Exact dimer ground states of a spin-1 chain with two dimers per cell

Each cell n ∈ ℤ has spins aₙ, bₙ, cₙ and dₙ of length 1 (ħ = 1), in that order. With Tₙ = aₙ + bₙ and Uₙ = cₙ + dₙ,

H = D + λV, D = Σₙ [0.5 Tₙ² + Uₙ²], V = Σₙ [dₙ·Tₙ₊₁ + bₙ·Uₙ − bₙ₊₁·Uₙ].

Singlets on these dimers have energy 0. Bracket the range −λ₋ ≤ λ ≤ λ₊ in which no state is lower.

Bounds are rounded outwards (lower ones down, upper ones up), but values after ≈ are rounded to the nearest. Percentages come from the printed bounds.

If C is a spin, or a sum of spins, outside a dimer of total spin T, and has length at most ℓ, then −r T²/2 ≤ C·T ≤ ℓ T²/2, with r = 1 for ℓ = ½ and ℓ + 1 otherwise, the triplet being the worst case. H ≥ 0 as long as each dimer's term in D pays for its terms in λV.

For λ > 0, the terms of V, grouped by dimer, obey dₙ₋₁·Tₙ ≥ −2 Tₙ²/2 and bₙ·Uₙ − bₙ₊₁·Uₙ ≥ −(2 + 1) Uₙ²/2, so λ₊ ≥ 1/2. H is also the sum of the translates of

0.125 T₁² + 0.375 T₂² + U₁² + λ[d₁·T₂ + b₁·U₁ − b₂·U₁],

which on a₁…b₂ first turns negative at |λ| = 0.8895 for total spin 0, 0.79596 for 1, 0.9656 for 2 and 1.2124 for 3 (and no sooner for any other), so λ₊ ≥ 0.795.

Any state with ⟨λV⟩ < 0 wins once |λ| > ⟨D⟩/|⟨V⟩|. Trial states that gained little or nothing are left out. As a product state that repeats every two cells, couple b₁ + a₂ (spin 2) with d₁ to total spin 1, pointing up, so that, for example, ⟨b₁·d₁⟩ = −3/2, ⟨bᶻ₁⟩ = 3/4 and ⟨dᶻ₁⟩ = −1/2; likewise c₂ + a₃ with d₂, pointing up; point c₁, b₂ down. Per cell this has ⟨D⟩ = 157/32 and ⟨V⟩ = −113/32, so λ₊ ≤ 157/113 ≈ 1.3894. The best state of a finite run, with singlets elsewhere, gives λ₊ ≤ 1.1816 on c₁…b₂ (total spin 1), 0.9690 on a₁…b₂ (1) and 0.9166 on c₁…b₃ (1). Matrix-product states of bond dimension χ give λ₊ ≤ 2.4077/2.6461 ≤ 0.91 (χ = 4), 1.9125/2.2174 ≤ 0.8625 (χ = 8), 1.8046/2.1233 ≤ 0.85 (χ = 16) and 1.8132/2.1357 ≤ 0.849 (χ = 32). The shares printed above for a₁…b₂ are rounded, so its optimized bound below is higher. Sharing each term among its copies in a cluster, equally or optimally, gives these lower bounds on λ₊:

best cluster tried of each length | equal shares | optimized | short of 0.849 by | time
b₁…b₂ | 0.742 | 0.742 | 13% | 0.04 s
a₁…b₂ | 0.735 | 0.797 | 6.1% | 0.08 s
d₁…b₃ | 0.4999 | 0.813 | 4.2% | 0.3 s
c₁…b₃ | 0.6549 | 0.821 | 3.3% | 3 s

So 0.821 ≤ λ₊ ≤ 0.849. The lower bound comes from the row c₁…b₃, and the upper from the state with χ = 32, by separate certificates that are not printed.

For λ < 0, the terms of −V, grouped by dimer, obey −dₙ₋₁·Tₙ ≥ −Tₙ²/2 and bₙ₊₁·Uₙ − bₙ·Uₙ ≥ −(2 + 1) Uₙ²/2, so λ₋ ≥ 2/3. H is also the sum of the translates of

0.5 T₂² + U₁² + λ[d₁·T₂ + b₁·U₁ − b₂·U₁],

which on b₁…b₂ first turns negative at |λ| = 1.6213 for total spin 0, 1.2080 for 1, 0.9209 for 2 and 1.2885 for 3 (and no sooner for any other), so λ₋ ≥ 0.92.

As a product state that repeats every cell, couple d₁ + b₂ (spin 2) with c₁ to total spin 1, pointing up, so that, for example, ⟨c₁·d₁⟩ = −3/2, ⟨dᶻ₁⟩ = 3/4 and ⟨cᶻ₁⟩ = −1/2; point a₁ up. Per cell this has ⟨D⟩ = 15/4 and ⟨V⟩ = 39/16, so λ₋ ≤ 20/13 ≈ 1.5385. Finite runs give λ₋ ≤ 1.1816 on c₁…b₂ (total spin 1), 1.0273 on a₁…b₂ (1) and 0.9905 on c₁…b₃ (1). Matrix-product states give λ₋ ≤ 1.4490/1.4765 ≤ 0.9814 (χ = 8), 1.2005/1.2425 ≤ 0.9662 (χ = 16) and 1.2848/1.3327 ≤ 0.9641 (χ = 32). Clusters give these lower bounds on λ₋:

best cluster tried of each length | equal shares | optimized | short of 0.9641 by | time
b₁…b₂ | 0.920 | 0.920 | 4.6% | 0.04 s
b₁…c₂ | 0.920 | 0.920 | 4.6% | 0.07 s
b₁…d₂ | 0.6999 | 0.933 | 3.2% | 0.3 s
c₁…b₃ | 0.789 | 0.934 | 3.1% | 3 s

So 0.934 ≤ λ₋ ≤ 0.9641. The lower bound comes from the row c₁…b₃, and the upper from the state with χ = 32, by separate certificates that are not printed.